Two proposed lower bounds for masses 5, 1 and ∞ and charges −1, −3/4 and 12

In the 3D continuum (ħ = 1), three particles with masses 5, 1 and ∞ and charges −1, −3/4 and 12 have
H = p₁²/10 + p₂²/2 + 3/(4r₁₂) − 12/r₁₃ − 9/r₂₃.
E is the bottom of the spectrum, with particle 3 fixed.
Test these claims.
(a) The exact ground state has ⟨1/r₁₂⟩ ≥ 1/(⟨r₁₃⟩ + ⟨r₂₃⟩), and 1s orbitals have ⟨r⟩ = 0.025 and 1/6, so E ≥ −801/2 + (3/4)/(0.025 + 1/6).
(b) 1/r₁₂ ≥ 1/(r₁₃ + r₂₃) ≥ (1/r₁₃ + 1/r₂₃)/4 lowers both attractions by 3/16, so E ≥ −5·(189/16)²/2 − (141/16)²/2.

Final and intermediate bounds are rounded outwards (lower ones down, upper ones up) unless marked otherwise, with their coefficients rounded in the safe direction. The gap comes from the printed bounds.

1. A trial state. Any state's mean energy bounds E from above. Put r₁₂ = x + y, r₁₃ = x + z, r₂₃ = y + z, with volume r₁₂r₁₃r₂₃ dx dy dz. For the weight exp(−αx − βy − γz), let Π = αβγ. In units of 1/Π³, the overlap (the integral of 1) is 2(α + β + γ)(αβ + αγ + βγ) − 4Π, and the integral of 1/r₁₂ is 2α²β² + (α + β + γ)Π. By parts, ψ = e^(−F) has ⟨p²⟩ = ⟨∇²F⟩/2. Take ψ = exp(−7r₁₃/2 − r₂₃/2).
ψ² has (α, β, γ) = (7, 1, 8), Π = 56 and overlap 2·16·71 − 4·56 = 2048. 1/r₁₂ gives 2·7² + 896 = 994, 1/r₁₃ gives 2·56² + 896 = 7168 and 1/r₂₃ gives 2·8² + 896 = 1024.
Then p₁² gives (7/2)·7168 = 25088 and p₂² gives (1/2)·1024 = 512. The kinetic energy is 0.1·25088 + (1/2)·512 = 2764.8 and the net attraction is −(3/4)·994 + 12·7168 + 9·1024 = 188973/2.
Multiplying the exponents by λ gives ⟨H⟩ ≤ 1.35λ² − 46.1359λ. At λ ≈ 17.09, E ≤ −46.1359²/(4·1.35) ≤ −394.17.

2. A bound that holds. Without 3/(4r₁₂) the ground state is exp(−60r₁₃ − 9r₂₃), at −360 − 81/2 = −801/2, and the next level is 243/8 higher. The bare ground state has ⟨r₁₂⟩ = 3/120 + 3/18 − (3·60² + 7·60·9 + 3·9²)/(2·69³) ≤ 0.1692, so by Cauchy–Schwarz 3/(4r₁₂) is at least (3/4)/0.1692 times its projector. That lifts this one state and leaves the next level where it is.
E ≥ −801/2 + min((3/4)/0.1692, 243/8) ≥ −396.07.

3. The claims.
(a) comes to −396.58 (rounded up). That's true, as E ≥ −396.07, but the argument fails. Those radii belong to the bare orbitals, and nothing here bounds the exact state's.
(b) comes to −387.67 (rounded down), and is false: the trial state lies at least 6.5 below it. The second inequality is reversed: at the radii 1/60 and 2/9 its sides are 4.19 and 16.1.

Result: −396.07 ≤ E ≤ −394.17. The gap is 0.48% of the trial state's total binding, 394.17.